Quantum free energy of scalar vibrations on the edge-decorated triangular lattice with two types of bond at T = 1/2

The infinite edge-decorated triangular lattice has sites A, B, C and D in each cell (r₁,r₂). With a bare letter meaning cell 0, the bonds of type 1 are the translates of A–B, B–C(1,−1) and B–D; those of type 2 are the translates of A–B(−1,0), B–C and B–D(0,−1). Each site has one displacement u, with mass 1 on A, C, D and 4 on B and a pinning energy (1/2)u². Bonds have energy ½κ(u − u′)², with κ = 1 on type 1 and 2 on type 2. With ħ and Boltzmann's constant 1, bound W, the excess of the quantum over the classical free energy per mode.

Bounds are rounded outwards (lower ones down, upper ones up), and the gaps between them come from the printed numbers.

W is the mean of g = T ln(sinh y/y), y = √x, over the eigenvalues x = ω² of D, the matrix of force constants with each row divided by the mass of its site. As a sum of T ln(1 + x/ν²) over Matsubara frequencies ν, g(x) has derivatives of alternating sign. The absolute entries of D map the site weights (3, 2, 3, 3) to (18, 47/4, 18, 18), at most 6 times as much, so x ≤ 6, and pinning gives x ≥ 1/4.

Each of the three sites A, C and D has one spring of 2 to mass 4 and one spring of 1 to mass 4, so Dᵢᵢ = 4 and (D²)ᵢᵢ = 4² + 1 + 1/4 = 69/4.
Site B has three springs of 2 to mass 1 and three springs of 1 to mass 1, so Dᵢᵢ = 5/2 and (D²)ᵢᵢ = (5/2)² + 3×1 + 3×1/4 = 10.

For k = 0, 1, …, the moments mₖ = ⟨xᵏ⟩ begin 1, 29/8, 247/16, 1123/16, 21151/64, 204389/128, 1009709/128, 20351549/512. The means of (6 − x)xᵏ begin 19/8, 101/16, 359/16, 5801/64, 49423/128, 216625/128. Those of (x − 1/4)xᵏ begin 27/8, 465/32, 4245/64, 5007/16, 387627/256, 3834447/512, and with both factors 183/32, 1335/64, 2721/32, 93045/256.

A Gauss, Radau or Lobatto rule replaces the spectrum by a few weighted nodes with the same moments up to order K, fixing none, one or both ends of x's range as nodes. The others are the roots of a polynomial that is orthogonal under the weight which vanishes at those ends. The rule integrates a Hermite interpolant of g, whose remainder has one sign, so rules with a node at 1/4 give lower bounds and the others upper bounds.
K = 1: Lobatto gives (19/46) g(1/4) + (27/46) g(6) ≈ 0.0085 + 0.2503, so W ≥ 0.258.
   Gauss gives g(29/8), so W ≤ 0.273.
K = 2: Radau gives (49/292) g(1/4) + (243/292) g(155/36) ≈ 0.00347 + 0.26463, so W ≥ 0.26810.
   Radau gives (361/508) g(101/38) + (147/508) g(6) ≈ 0.145420 + 0.123414, so W ≤ 0.26884.
K = 3: Lobatto gives 0.12031 g(1/4) + 0.7155077 g(445/122) + 0.16417967 g(6) ≈ 0.0024859 + 0.1958708 + 0.0700210, so W ≥ 0.268377.
   Gauss, from the roots of 196x² − 1214x + 1375, gives 0.33548532 g(1.4920327) + 0.6645147 g(4.701845) ≈ 0.0398152 + 0.2286209, so W ≤ 0.268437.
K = 4: Radau, from the roots of 5780x² − 42022x + 67335, gives 0.074033 g(1/4) + 0.366848 g(2.38434) + 0.5591193 g(4.885901) ≈ 0.0015297 + 0.0678430 + 0.1990426, so W ≥ 0.268415.
   Radau, from the roots of 4588x² − 25134x + 23459, gives 0.260028 g(1.19328) + 0.656015 g(4.28492) + 0.083957 g(6) ≈ 0.024900 + 0.207713 + 0.035807, so W ≤ 0.268420.

Gaps are relative to the last row's midpoint, W ≈ 0.268.
K | W ≥ | W ≤ | gap/W
5 | 0.26841846 | 0.26841879 | 0.00012%
6 | 0.268418703 | 0.268418724 | 7.8×10⁻⁶%
These rules and 20 exact moments took 0.06 s. The Wigner–Kirkwood series begins 29/96 − 247/5760 + 1123/90720 − 21151/4838400 ≈ 0.2672. Over a range of T, K = 6 gives:
T | W ≥ | W ≤
2 | 0.074862 | 0.074863
1 | 0.146037 | 0.146038
1/2 | 0.268418 | 0.268419
1/4 | 0.432472 | 0.432478
1/8 | 0.591703 | 0.591782

The derivatives of √x and ln x alternate too, so the K = 6 rules put the zero-point energy per mode at 0.92305 ≤ ⟨ω⟩/2 ≤ 0.92343. Applied to T ln(2 sinh y), which includes the classical T ln(ω/T), they give the whole free energy per mode, 0.9005 ≤ f ≤ 0.9019.